Weighted cluster bounds for the spinless t–V model on the square lattice with flux π at n = 1/2

Spinless fermions move on an infinite two-dimensional lattice with sites A and B in each cell. Each cell's bonds, with the far end's cell offset in brackets, are of two types:
  α: A–B, B–A(1,0), with t = 1
  β: A–A(0,1), with t = 1; B–B(0,1), with t = −1
Each site has four bonds.

  H = Σ_bonds [−t T_ij + V q_i q_j],

with T_ij = c†_i c_j + h.c. and q_i = n_i − ½. Here V = 6. There are n = 1/2 fermions per site, or 1 per cell, and e is the ground-state energy per site. How well do clusters of 2 to 14 sites bound e from below?

Bounds are rounded outwards (lower ones down, upper ones up). Unless stated otherwise, gaps and percentages come from the printed numbers.

Single bonds. First write H as a sum of two-site operators h.
  α, 2 per cell: h = −T_12 + 6 q_1 q_2. With N = 0 to 2 fermions the lowest levels are 1.5, −2.5 and 1.5.
  β, 2 per cell: the same h as α.
The minima add, so e ≥ [2 × (−2.5) + 2 × (−2.5)]/2 = −5.0000.

Upper bounds come from trial states. Uncorrelated sites, filled at random, have energy 0. A Hartree–Fock state in a doubled cell (densities that differ by up to 0.98 on equivalent sites) gives e ≤ −3.11064. Separate strips holding 9/10 of the bonds, in matrix-product states of bond dimension 50, give e ≤ −2.53706. A gap is the distance from a lower bound to −3.11064, relative to the energy 3.11064 gained over the uncorrelated sites.

Anderson's clusters. Averaging a ground state over the lattice's symmetries keeps its energy and gives equivalent terms equal means. All sites are equivalent. Symmetries may change signs of c, so within a type a hopping on a bond of opposite t counts with a minus sign. So if a cluster operator h has the same total coefficient, for each type of term, as one cell of H, then 2e = ⟨h⟩, which is at least the lowest level λ of h over all sectors of particle number. Particle–hole symmetry makes a chemical potential unnecessary. A cluster's means refer to the lowest state of h, or to a mixture if there are several. The table gives the lower bound on e when each total is shared equally, and when the shares are optimized. Sites are named by position, so B10 is site B of cell (1,0).
row | sites | shape | bonds | largest sector | equal weights | optimized | gap | seconds
(a) | A00 B00 A01 | path | 1α 1β | 3 | −3.56156 | −3.56156 | 14% | <0.1
(b) | A00 B00 A01 B01 | 4-ring | 2α 2β | 6 | −3.56156 | −3.56156 | 14% | <0.1
(c) | A00 B00 B01 A10 | star | 2α 1β | 6 | −3.39654 | −3.39654 | 9.2% | <0.1
(d) | A00 B00 A01 B01 A02 | 4-ring, one dangling site | 2α 3β | 10 | −3.34221 | −3.30453 | 6.2% | <0.1
(e) | B00 A01 B01 B02 A11 | star | 2α 2β | 10 | −3.21222 | −3.21222 | 3.3% | <0.1
(f) | A00 B00 A01 B01 A02 B02 | two 4-rings | 3α 4β | 20 | −3.36312 | −3.29034 | 5.8% | <0.1
(g) | A00 B00 A01 B01 B02 A11 | 4-ring, two dangling sites | 3α 3β | 20 | −3.24109 | −3.17601 | 2.1% | <0.1
(h) | A00 B00 A01 B01 A02 B02 A11 | two 4-rings, one dangling site | 4α 4β | 35 | −3.22847 | −3.14942 | 1.2% | 0.1
(i) | A00 B00 A01 B01 A02 B02 A10 A11 | three 4-rings | 5α 5β | 70 | −3.23659 | −3.14092 | 0.97% | 0.4
(j) | B00 A01 B01 A02 B02 B03 A11 A12 | two 4-rings, two dangling sites | 4α 5β | 70 | −3.20375 | −3.12286 | 0.39% | 0.1
(k) | A00 B00 A01 B01 A02 B02 A10 A11 A12 | four 4-rings | 6α 6β | 126 | −3.19322 | −3.13698 | 0.85% | 0.1
(l) | A00 B00 A01 B01 A02 B02 B03 A11 A12 | three 4-rings, one dangling site | 5α 6β | 126 | −3.20548 | −3.12007 | 0.30% | 0.7
(m) | A00 B00 A01 B01 A02 B02 B03 A10 A11 A12 | four 4-rings, one dangling site | 6α 7β | 252 | −3.18370 | −3.11910 | 0.27% | 0.7
(n) | B00 A01 B01 A02 B02 B03 A10 A11 B11 A12 | three 4-rings, two dangling sites | 6α 6β | 252 | −3.19376 | −3.11566 | 0.16% | 1
(o) | A00 B00 A01 B01 A02 B02 A03 B03 A10 A11 A12 A13 | six 4-rings | 8α 9β | 924 | −3.18046 | −3.11821 | 0.24% | 1
(p) | B00 A01 B01 A02 B02 A03 B03 B04 A11 A12 B12 A13 | four 4-rings, three dangling sites | 7α 8β | 924 | −3.16954 | −3.11376 | 0.10% | 2
(q) | A00 B00 A01 B01 A02 B02 A03 B03 A10 A11 B11 A12 B12 A13 | seven 4-rings | 10α 10β | 3432 | −3.17409 | −3.11273 | 0.067% | 11
(r) | B00 A01 B01 A02 B02 A03 B03 B04 A10 A11 B11 A12 B12 A13 | six 4-rings, one dangling site | 9α 10β | 3432 | −3.17577 | −3.11231 | 0.054% | 25
With equal weights (f), (g), (h), (i), (l), (n), (q) and (r) each lose to some smaller cluster. Optimized, (h) with 7 sites beats every equal-weight row. At equal size, optimized (c) beats (b), (e) beats (d), (g) beats (f), (j) beats (i), (l) beats (k), (n) beats (m), (p) beats (o) and (r) beats (q) despite having fewer bonds.

Number the sites as listed, from 1. Row (d) has bonds α 12 34, β 13 24 35. Its optimized weights round to
  h = −0.73 T_12 − 1.27 T_34 − 0.63 T_13 + 0.38 T_24 − 0.99 T_35 − 1.05 q_1 q_2 + 13.05 q_3 q_4 + 7.87 q_1 q_3 + 0.66 q_2 q_4 + 3.47 q_3 q_5.
With 0, 1, 2, … fermions the lowest levels are about 6.00, −6.609, −6.609, −6.609, −6.609, 6.00. The proved minimum gives e ≥ −6.60905/2 ≥ −3.30453.

Row (f) has bonds α 12 34 56, β 13 24 35 46. Its optimized weights round to
  h = −0.7(T_12 + T_56)/2 − 1.3 T_34 − (T_13 + T_35)/2 + (T_24 + T_46)/2 − 4.41(q_1 q_2 + q_5 q_6)/2 + 16.41 q_3 q_4 + 6(q_1 q_3 + q_3 q_5)/2 + 6(q_2 q_4 + q_4 q_6)/2.
The levels are about 6.00, −6.545, −6.542, −6.583, −6.542, −6.545, 6.00. The proved minimum gives e ≥ −6.58300/2 = −3.29150. A separate certificate, not shown, has less rounded coefficients, and its own minimum over all particle numbers gives −3.29034.

Row (g) has bonds α 12 34 46, β 13 24 45. Its optimized weights round to
  h = −0.38 T_12 − 0.58 T_34 − 1.04 T_46 − 0.38 T_13 + 0.58 T_24 + 1.04 T_45 − 0.07 q_1 q_2 + 10.58 q_3 q_4 + 1.49 q_4 q_6 − 0.07 q_1 q_3 + 10.58 q_2 q_4 + 1.49 q_4 q_5.
The levels are about 6.00, −6.351, −6.352, −5.73, −6.352, −6.351, 6.00. The proved minimum gives e ≥ −6.35203/2 ≥ −3.17602. A separate certificate with less rounded coefficients gives −3.17601.

Row (l) has bonds α 12 34 48 56 69, β 13 24 35 46 67 89. In its certificate, h is the sum over rows of the coefficient times the average of the operators.
operators | equal share | mean at equal shares (uncertified) | optimized coefficient, rounded
T_ij on α bonds, total −2:
  T_12 | 1/5 | 0.39 | −0.08
  T_34 | 1/5 | 0.17 | −0.53
  T_48 | 1/5 | 0.19 | −0.52
  T_56 | 1/5 | 0.19 | −0.45
  T_69 | 1/5 | 0.19 | −0.42
T_ij on β bonds, total −2:
  T_13 | 1/6 | 0.19 | 0
  −T_24 | 1/6 | 0.15 | −0.6
  T_35 | 1/6 | 0.20 | −0.22
  −T_46 | 1/6 | 0.11 | −0.41
  −T_67 | 1/6 | 0.19 | −0.59
  T_89 | 1/6 | 0.28 | −0.18
q_i q_j on α bonds, total 12:
  q_1 q_2 | 1/5 | −0.24 | −0.93
  q_3 q_4 | 1/5 | −0.23 | 3.98
  q_4 q_8 | 1/5 | −0.23 | 3.15
  q_5 q_6 | 1/5 | −0.23 | 2.72
  q_6 q_9 | 1/5 | −0.23 | 3.08
q_i q_j on β bonds, total 12:
  q_1 q_3 | 1/6 | −0.22 | 0.96
  q_2 q_4 | 1/6 | −0.22 | 1.49
  q_3 q_5 | 1/6 | −0.24 | −2.57
  q_4 q_6 | 1/6 | −0.23 | 14.8
  q_6 q_7 | 1/6 | −0.24 | 0.11
  q_8 q_9 | 1/6 | −0.24 | −2.79
The levels are about 6.00, −5.90, −6.194, −6.238, −6.240, −6.240, −6.238, −6.194, −5.90, 6.00. The proved minimum gives e ≥ −6.24020/2 = −3.12010. A separate certificate with less rounded coefficients gives −3.12007. Equal weights let ⟨T_12⟩ exceed ⟨T_34⟩ by 0.22, and the optimum brings both to about 0.13.

Reweighting (l) gains 0.08541, or 90% of its gap at equal weights. By the unrounded bounds of separate runs, reweighting only q_i q_j gives 58% of that gain and only T_ij gives 25%.

The gap 0.00943 of (l) splits among the terms of H by the difference of their uncertified means (each T as on the first bond of its type):
term | coefficient per site | mean in the bound | in the best trial state | part of the gap
T_ij on α bonds | −1 | 0.1303 | 0.1100 | 0.0203
T_ij on β bonds | −1 | 0.1213 | 0.1100 | 0.0113
q_i q_j on α bonds | 6 | −0.2391 | −0.2409 | −0.0108
q_i q_j on β bonds | 6 | −0.2390 | −0.2409 | −0.0114

Result: −3.11231 ≤ e ≤ −3.11064, a gap of 0.054%. The lower bound comes from row (r), by a separate certificate that is not shown.